# Decoupling the two spins with squares of Cholesky vectors: the out-of-plane π electrons of hydrazoic acid with its N1–H bond stretched to 1.35 Å

Hydrazoic acid (HN₃, SMILES N=[N+]=[N-], with its heavy atoms numbered from the left), with its N1–H bond stretched from 1.00 to 1.35 Å. Bond lengths in Å: N1–N2 1.19; N2–N3 1.12. We keep 4 electrons in 3 localized RHF/cc-pVDZ orbitals, and freeze the other 18. Filled in the mean field: 1 = π(N2–N3), 2 = π(N1–N2). Empty: 3 = π*(N1–N2–N3). The exchange integrals (pq|pq) listed below are rounded up, to keep the repulsion positive.

H = Σ h_pq E_pq + ½ Σ (pq|rs) (E_pq E_rs − δ_qr E_ps), where E_pq = a†_p↑ a_q↑ + a†_p↓ a_q↓. It is defined by these rounded integrals, in millihartree, with h_pq = h_qp and (pq|rs) = (qp|rs) = (rs|pq). Any others are zero.
h11 = −1823, h22 = −1698, h33 = −1398, h12 = −181, h13 = 115, h23 = 73
(11|11) = 583, (11|22) = 333, (11|33) = 510, (22|22) = 567, (22|33) = 446, (33|33) = 535
(12|12) = 30, (13|13) = 138, (23|23) = 116
(11|12) = 4, (11|13) = 33, (11|23) = −111, (22|12) = 28, (22|13) = −82, (22|23) = 90, (33|12) = 26, (33|13) = −37, (33|23) = −49
(12|13) = −59, (12|23) = −15, (13|23) = −8

Proved bounds are rounded outwards, and the gaps between them come from the printed numbers. Means, estimates and other approximate numbers below are rounded one at a time, so a list of them can miss its exact total in the last digit, and one that shows as zero may just be small. The bounds and gains that are used to compare choices come from unrounded coefficients, so a proof with rounded ones can differ from them. Choices that are combined are tuned again together, so their gains do not simply add.

The aim is to bound the lowest energy E of 4 electrons from below. Every level has a state with two electrons of each spin. One spin then has 3 states, against 9 for both together. So the plan is to pay for the repulsion between opposite spins with squares, and to solve what is left for each spin exactly.

## A trial state

H is small enough to diagonalize numerically, so we use the ground state and its energy to choose a short trial state, allowing up to seven configurations and 26 determinants in all. For an upper bound, mix these configurations, where |↑↓2⟩ means a†_1↑ a†_2↓ a†_3↑ a†_3↓ acting on the vacuum, and so on:
φ1 = |220⟩
φ2 = |022⟩
φ3 = |202⟩
φ4 = |↑↓2⟩ − |↓↑2⟩
The determinant |220⟩ has the energy −2·1823 − 2·1698 + 583 + 567 + 4·333 − 2·30 = −4620. By the Slater–Condon rules, the lower triangle of ⟨φi|H + 4620|φj⟩ is
φ1: 0
φ2: 138, 1082
φ3: 116, 30, 1060
φ4: 16, −186, −234, 1718
Take ψ = 50 φ1 − 6 φ2 − 6 φ3 − 2 φ4. Then ⟨ψ|H + 4620|ψ⟩ = −79536 and ⟨ψ|ψ⟩ = 2580, so E ≤ −4620 − 79536/2580 ≤ −4650.8.

## The repulsion between the spins

For one spin, let δn1 be the occupation of orbital 1 less its value in φ1, let T12 = a†_1 a_2 + a†_2 a_1, and so on, and let X_pq be δn_p for p = q and T_pq for p < q. Then
H = −1816 + H↑ + H↓ + C, with C = Σ (pq|rs) X_pq↑ X_rs↓.
Here H↑ has all the terms that act only on up electrons, along with the mean field of the down electrons in φ1, and likewise H↓. Eliminate δn3, since the δn add up to zero, and factorize C by Cholesky's method, each time taking the largest remaining diagonal element among the T that excite φ1. With the vectors rounded, and their weights lowered to keep the rest positive,
C = 137 L1↑ L1↓ + 114 L2↑ L2↓ + C′
L1 = T13 + 0.51 δn1 − 0.33 δn2 − 0.43 T12 − 0.06 T23
L2 = T23 − 0.5 δn1 + 1.18 δn2 − 0.16 T12
Exact elimination shows that the matrix of C′ is positive too, so C′ is a sum of more such terms.

## The plain squares

The square (L↑ + L↓)² shows that L↑ L↓ ≥ −½ L↑² − ½ L↓². Using this for every term cancels the repulsion within each spin too, and leaves each spin the one-electron operator
F = −1529 − 366.5 δn1 − 254.5 δn2 + 119.5 δn3 − 129 T12 + 26.5 T13 + 40 T23
Its lowest eigenvalue, rounded down and checked in exact arithmetic, gives Onsager's bound, E ≥ −1816 − 2·1533.6 = −4883.2, which is about 232.4 below the upper bound. In φ1, each T_ia from a filled to an empty orbital has ⟨T_ia²⟩ = 1, so these squares have the mean Σ (ia|ia) = 138 + 116 = 254.

## Squares that nearly vanish

Let A be the anti-Hermitian partner of L, with a†_i a_a − a†_a a_i in place of each such T_ia, and no other terms. Then L + A annihilates φ1. For any w > 0 and any y,
w |L↑ + y A↑ + L↓/4w|² = ½ L↑ L↓ + w |L↑ + y A↑|² + L↓²/16w,
where |B|² = B†B, and the same square with the spins exchanged pays for the other half. The plain square has w = ¼ and y = 0. With y near 1, a larger w lowers φ1 less, but lowers the state that L excites more. Suppose that L has the weight K, and that the state excited by its first T lies Δ above φ1 in F. If nothing else mattered, the best values would be w = √(Δ² + K²)/4K and y = Δ/√(Δ² + K²), and would raise the bound by K + Δ − √(Δ² + K²).

That estimate takes each vector alone, and ignores all other states and terms. The last column is what each really adds to those above it, with every w and y tuned (computed, not proved).

| vector | K | Δ | estimated w | estimated gain | computed gain |
| --- | --- | --- | --- | --- | --- |
| L1 | 137 | 486 | 0.9 | 118.1 | 89.2 |
| L2 | 114 | 374 | 0.9 | 97.0 | 100.9 |

Treat L1 and L2, and keep the plain squares for the rest. Each spin is then left with the matrix F − Σ K (w |L + y A|² + L²/16w − ½ L²). Rounding can spoil the best w and y, so for a proof we tune them three times, with different safety margins, and keep the best rounded set.
Tuning gives (w, y) = (0.52, 0.83) for L1 and (w, y) = (0.44, 1) for L2. With one spin's occupations written in a row, the diagonal elements of its matrix are then about
110: −1438, 101: −1334, 011: −1241
Its lowest eigenvector has a weight of about 0.97 on the mean field, and its lowest eigenvalue is at least −1438.8. So E ≥ −1816 − 2·1438.8 = −4693.6.

The lower bound is at most 42.8 below the upper bound. Evaluating each nonnegative part in ψ shows where that slack lies.

| part | slack |
| --- | --- |
| the squares for L1 | 15.2 |
| the squares for L2 | 18.1 |
| the plain squares for the rest of C | 4.0 |
| each spin's matrix, above its lowest eigenvalue | 5.5 |

We also tried measuring each X in the squares from a new centre, found by a numerical search. A proof with the new centres raises the bound by only about 5.2, so keep the simpler one.

## Result

So −4693.6 ≤ E ≤ −4650.8 is proved for this Hamiltonian. The window is 42.8 millihartree wide, against the 30.8 by which the upper bound lies below the mean-field determinant. Diagonalizing in floating point gives E ≈ −4651.6, which isn't part of the proof.

# The same method for one C–O π bond and two lone pairs of methylketene with its C3–O bond stretched to 1.35 Å

Methylketene (C₃H₄O, SMILES CC=C=O, with its heavy atoms numbered from the left), with its C3–O bond stretched from 1.17 to 1.35 Å. Its heavy atoms lie in the xy plane. We keep 6 electrons in 4 localized RHF/6-31G* orbitals, and freeze the other 24. Filled in the mean field: 1 = s(O), 2 = π(C3–O), 3 = pz(O). Empty: 4 = π*(C3–O). The exchange integrals (pq|pq) listed below are rounded up, to keep the repulsion positive.

H = Σ h_pq E_pq + ½ Σ (pq|rs) (E_pq E_rs − δ_qr E_ps), where E_pq = a†_p↑ a_q↑ + a†_p↓ a_q↓. It is defined by these rounded integrals, in millihartree, with h_pq = h_qp and (pq|rs) = (qp|rs) = (rs|pq). Any others are zero.
h11 = −4254, h22 = −3414, h33 = −3666, h44 = −2305, h14 = −1, h24 = 728
(11|11) = 862, (11|22) = 621, (11|33) = 702, (11|44) = 428, (22|22) = 606, (22|33) = 593, (22|44) = 477, (33|33) = 719, (33|44) = 438, (44|44) = 553
(12|12) = 88, (13|13) = 114, (14|14) = 42, (23|23) = 29, (24|24) = 133, (34|34) = 11
(11|24) = −196, (22|24) = −118, (33|24) = −145, (44|24) = 34
(12|14) = −58, (23|34) = −14

The aim is to bound the lowest energy E of 6 electrons from below. Every level has a state with three electrons of each spin. One spin then has 4 states, against 16 for both together.

## A trial state

H is small enough to diagonalize numerically, so we use the ground state and its energy to choose a short trial state, allowing up to seven configurations and 26 determinants in all. For an upper bound, mix these configurations, where |2↑2↓⟩ means a†_1↑ a†_1↓ a†_2↑ a†_3↑ a†_3↓ a†_4↓ acting on the vacuum, and so on:
φ1 = |2220⟩
φ2 = |2022⟩
φ3 = |2↑2↓⟩ − |2↓2↑⟩
The determinant |2220⟩ has the energy −2·4254 − 2·3414 − 2·3666 + 862 + 606 + 719 + 4·621 + 4·702 + 4·593 − 2·88 − 2·114 − 2·29 = −13279. By the Slater–Condon rules, the lower triangle of ⟨φi|H + 13279|φj⟩ is
φ1: 0
φ2: 133, 901
φ3: 0, 304, 962
Take ψ = 20 φ1 − 3 φ2 + φ3. Then ⟨ψ|H + 13279|ψ⟩ = −8713 and ⟨ψ|ψ⟩ = 411, so E ≤ −13279 − 8713/411 ≤ −13300.1.

## The repulsion between the spins

For one spin, let δn1 be the occupation of orbital 1 less its value in φ1, let T12 = a†_1 a_2 + a†_2 a_1, and so on, and let X_pq be δn_p for p = q and T_pq for p < q. Then
H = −6019 + H↑ + H↓ + C, with C = Σ (pq|rs) X_pq↑ X_rs↓.
Eliminate δn4, since the δn add up to zero, and factorize C by Cholesky's method, each time taking the largest remaining diagonal element among the T that excite φ1. With the vectors rounded, and their weights lowered to keep the rest positive,
C = 132 L1↑ L1↓ + 41 L2↑ L2↓ + 10 L3↑ L3↓ + C′
L1 = T24 − 1.73 δn1 − 1.14 δn2 − 1.35 δn3
L2 = T14 − 1.38 T12
L3 = T34 − 1.27 T23
Exact elimination shows that the matrix of C′ is positive too, so C′ is a sum of more such terms.

## The plain squares

The square (L↑ + L↓)² shows that L↑ L↓ ≥ −½ L↑² − ½ L↓². Using this for every term cancels the repulsion within each spin too, and leaves each spin the one-electron operator
F = −3723 − 437 δn1 − 202 δn2 − 74.5 δn3 + 11.5 δn4 − T14 − 112 T24
Its lowest eigenvalue, rounded down and checked in exact arithmetic, gives Onsager's bound, E ≥ −6019 − 2·3771 = −13561, which is about 260.9 below the upper bound. In φ1, each T_ia from a filled to an empty orbital has ⟨T_ia²⟩ = 1, so these squares have the mean Σ (ia|ia) = 42 + 133 + 11 = 186.

## Squares that nearly vanish

The last column is what each really adds to those above it, with every w and y tuned (computed, not proved).

| vector | K | Δ | estimated w | estimated gain | computed gain |
| --- | --- | --- | --- | --- | --- |
| L1 | 132 | 213.5 | 0.5 | 94.5 | 80.9 |
| L2 | 41 | 448.5 | 2.7 | 39.1 | 89.0 |
| L3 | 10 | 86 | 2.2 | 9.4 | 15.1 |

Treat L1, L2 and L3, and keep the plain squares for the rest.
Tuning gives (w, y) = (0.32, 0.93) for L1, (w, y) = (0.99, 1.63) for L2 and (w, y) = (0.61, 1.49) for L3. With one spin's occupations written in a row, the diagonal elements of its matrix are then about
1110: −3679, 1101: −3678, 1011: −3676, 0111: −3587
Its lowest eigenvector has a weight of about 0.95 on the mean field, and its lowest eigenvalue is at least −3678.9. So E ≥ −6019 − 2·3678.9 = −13376.8.

The lower bound is at most 76.7 below the upper bound.

| part | slack |
| --- | --- |
| the squares for L1 | 30.8 |
| the squares for L2 | 35.2 |
| the squares for L3 | 5.0 |
| the plain squares for the rest of C | 5.1 |
| each spin's matrix, above its lowest eigenvalue | 0.5 |
| rounding of the total and of the rows above | 0.1 |

## Recentring

Each spin can now move away from the mean field without paying for the repulsion between the two spins' displacements. To make it pay, measure each X from a new centre x. Then
C = Σ (pq|rs) [(X↑ − x)_pq (X↓ − x)_rs + x_pq (X↑ + X↓ − x)_rs].
Treat the first term as before, with the same A, and give each spin its own linear term and half of the constant. The best centres are the means of the X in the lowest state, or mixture of states, that results.

In the present eigenvector, the largest means are about −0.05 for δn2, 0.05 for δn4 and 0.43 for T24. A numerical search leads to the centres −0.08 for δn2, 0.08 for δn4 and 0.04 for T24.
Tuning gives (w, y) = (0.43, 0.86) for L1, (w, y) = (0.69, 1.03) for L2 and (w, y) = (0.74, 1.03) for L3. With one spin's occupations written in a row, the diagonal elements of its matrix are then about
1110: −3659, 1101: −3635, 1011: −3654, 0111: −3363
Its lowest eigenvector has a weight of about 1.00 on the mean field, and its lowest eigenvalue is at least −3659.1. So E ≥ −6019 − 2·3659.1 = −13337.2.

The lower bound is at most 37.1 below the upper bound.

| part | slack |
| --- | --- |
| the squares for L1 | 18.1 |
| the squares for L2 | 10.9 |
| the squares for L3 | 2.4 |
| the plain squares for the rest of C | 5.2 |
| each spin's matrix, above its lowest eigenvalue | 0.3 |
| rounding of the total and of the rows above | 0.2 |

## Result

So −13337.2 ≤ E ≤ −13300.1 is proved for this Hamiltonian. The window is 37.1 millihartree wide, against the 21.1 by which the upper bound lies below the mean-field determinant. Diagonalizing in floating point gives E ≈ −13300.9, which isn't part of the proof.